Sobolev-type inequalities for a linear-plus-cubic potential in two dimensions

(a) A particle in two dimensions has H = −∇² + V with V = 9r³ + r (ħ²/2m = 1). E₀ is its lowest energy with angular momentum ℓ = 1. Bound E₀ from below by integrals over the classically allowed region.
(b) As in (a), with ℓ = 2.
(c) As in (a), with ℓ = 3.

Bounds are rounded outwards (lower ones down, upper ones up), and integrals are rounded up. Gaps and percentages come from the rounded numbers as printed.

(a) Writing ψ = re^(iθ)f(r) makes f a radial function in 4 dimensions, with ∇²f = f″ + 3f′/r and weight r³.

On the line, a well −v binds with energy at most κ², where κ^(2p − 1) = Cₚ∫vᵖ, C₁ = 1/2, C₂ = 3/16 and C₃ = 5/36 (Keller's sharp form of Sobolev's inequality). In the variable ln r, H ≥ μ says that the well r²(μ − V) binds with κ ≤ 1. V increases, so for μ = V(R) it is enough that Cₚ∫r^(2p − 1)(μ − V)ᵖ dr over (0, R) is at most 1.

With r = Rs, μ − V = a(1 − s³) + b(1 − s), where a = 9R³ and b = R. Let Iₚ = ∫r^(2p − 1)(μ − V)ᵖ over (0, R).

I₁ = R²(3a/10 + b/6) = 27R⁵/10 + R³/6. At R = 0.92, with each term rounded up, that is at most 1.78 + 0.13 = 1.91, within the allowed 2, so E₀ ≥ 9·0.92³ + 0.92 > 7.928.

I₂ = R⁴(9a²/140 + 9ab/140 + b²/60) = 729R¹⁰/140 + 81R⁸/140 + R⁶/60. At R = 0.99, with each term rounded up, that is at most 4.71 + 0.534 + 0.016 = 5.26, within the allowed 16/3, so E₀ ≥ 9·0.99³ + 0.99 > 9.722.

I₃ = R⁶(a³/60 + 131a²b/5460 + 109ab²/9240 + b³/504) = 243R¹⁵/20 + 3537R¹³/1820 + 327R¹¹/3080 + R⁹/504. At R = 0.95, with each term rounded up, that is at most 5.629 + 0.998 + 0.061 + 0.002 = 6.69, within the allowed 36/5, so E₀ ≥ 9·0.95³ + 0.95 = 69331/8000 > 8.666.

Upper bound. The mean energy of any trial state is at least E₀. The state f = e^(−a²r²/2) has ⟨rⁿ⁺²⟩/⟨rⁿ⟩ = (n + 4)/(2a²) and ⟨r⟩ = 3√π/(4a), and kinetic energy 2a². So ⟨H⟩ = 2a² + 135√π/(8a³) + 3√π/(4a), which has a minimum near a = 1.88, and a = 11/6 gives E₀ ≤ 121/18 + 3645√π/1331 + 9√π/22 < 12.302.

So 9.722 ≤ E₀ ≤ 12.302, a gap of 21% of the height above the bottom of the well. Numerically (uncertified) E₀ ≈ 12.2506. On the same scale the lower bounds 7.928, 9.722 and 8.666 miss it by 35%, 21% and 29%, and the upper by 0.42%.

(b) Writing ψ = r²e^(2iθ)f(r) makes f a radial function in 6 dimensions, with ∇²f = f″ + 5f′/r and weight r⁵.

In the variable ln r, H ≥ μ says that the well r²(μ − V) binds with κ ≤ 2. V increases, so for μ = V(R) it is enough that Cₚ∫r^(2p − 1)(μ − V)ᵖ dr over (0, R) is at most 2^(2p − 1).

With r = Rs, μ − V = a(1 − s³) + b(1 − s), where a = 9R³ and b = R.

I₁ = R²(3a/10 + b/6) = 27R⁵/10 + R³/6. At R = 1.05, with each term rounded up, that is at most 3.446 + 0.193 = 3.639, within the allowed 4, so E₀ ≥ 9·1.05³ + 1.05 = 91749/8000 > 11.46.

I₂ = R⁴(9a²/140 + 9ab/140 + b²/60) = 729R¹⁰/140 + 81R⁸/140 + R⁶/60. At R = 1.22, with each term rounded up, that is at most 38.04 + 2.84 + 0.06 = 40.94, within the allowed 128/3, so E₀ ≥ 9·1.22³ + 1.22 > 17.56.

I₃ = R⁶(a³/60 + 131a²b/5460 + 109ab²/9240 + b³/504) = 243R¹⁵/20 + 3537R¹³/1820 + 327R¹¹/3080 + R⁹/504. At R = 1.2, with each term rounded up, that is at most 187.2 + 20.8 + 0.8 + 0.1 = 208.9, within the allowed 1152/5, so E₀ ≥ 9·1.2³ + 1.2 = 2094/125 > 16.75.

Upper bound. The state f = e^(−a²r²/2) has ⟨rⁿ⁺²⟩/⟨rⁿ⟩ = (n + 6)/(2a²) and ⟨r⟩ = 15√π/(16a), and kinetic energy 3a². So ⟨H⟩ = 3a² + 945√π/(32a³) + 15√π/(16a), which has a minimum near a = 1.94, and a = 39/20 gives E₀ ≤ 4563/400 + 8750√π/2197 + 25√π/52 < 19.32.

So 17.56 ≤ E₀ ≤ 19.32, a gap of 9.1% of the height above the bottom of the well. Numerically (uncertified) E₀ ≈ 19.283. On the same scale the lower bounds 11.46, 17.56 and 16.75 miss it by 41%, 8.9% and 13%, and the upper by 0.19%.

(c) Writing ψ = r³e^(3iθ)f(r) makes f a radial function in 8 dimensions, with ∇²f = f″ + 7f′/r and weight r⁷.

In the variable ln r, H ≥ μ says that the well r²(μ − V) binds with κ ≤ 3. V increases, so for μ = V(R) it is enough that Cₚ∫r^(2p − 1)(μ − V)ᵖ dr over (0, R) is at most 3^(2p − 1).

With r = Rs, μ − V = a(1 − s³) + b(1 − s), where a = 9R³ and b = R.

I₁ = R²(3a/10 + b/6) = 27R⁵/10 + R³/6. At R = 1.15, with each term rounded up, that is at most 5.431 + 0.254 = 5.685, within the allowed 6, so E₀ ≥ 9·1.15³ + 1.15 = 118703/8000 > 14.837.

I₂ = R⁴(9a²/140 + 9ab/140 + b²/60) = 729R¹⁰/140 + 81R⁸/140 + R⁶/60. At R = 1.385, with each term rounded up, that is at most 135.3 + 7.9 + 0.2 = 143.4, within the allowed 144, so E₀ ≥ 9·1.385³ + 1.385 > 25.295.

I₃ = R⁶(a³/60 + 131a²b/5460 + 109ab²/9240 + b³/504) = 243R¹⁵/20 + 3537R¹³/1820 + 327R¹¹/3080 + R⁹/504. At R = 1.38, with each term rounded up, that is at most 1524 + 128 + 4 + 1 = 1657, within the allowed 8748/5, so E₀ ≥ 9·1.38³ + 1.38 > 25.032.

Upper bound. The state f = e^(−a²r²/2) has ⟨rⁿ⁺²⟩/⟨rⁿ⟩ = (n + 8)/(2a²) and ⟨r⟩ = 35√π/(32a), and kinetic energy 4a². So ⟨H⟩ = 4a² + 2835√π/(64a³) + 35√π/(32a), which has a minimum near a = 1.98, and a = 2 gives E₀ ≤ 16 + 2835√π/512 + 35√π/64 = 16 + 3115√π/512 < 26.784.

So 25.295 ≤ E₀ ≤ 26.784, a gap of 5.6% of the height above the bottom of the well. Numerically (uncertified) E₀ ≈ 26.7369. On the same scale the lower bounds 14.837, 25.295 and 25.032 miss it by 45%, 5.4% and 6.4%, and the upper by 0.18%.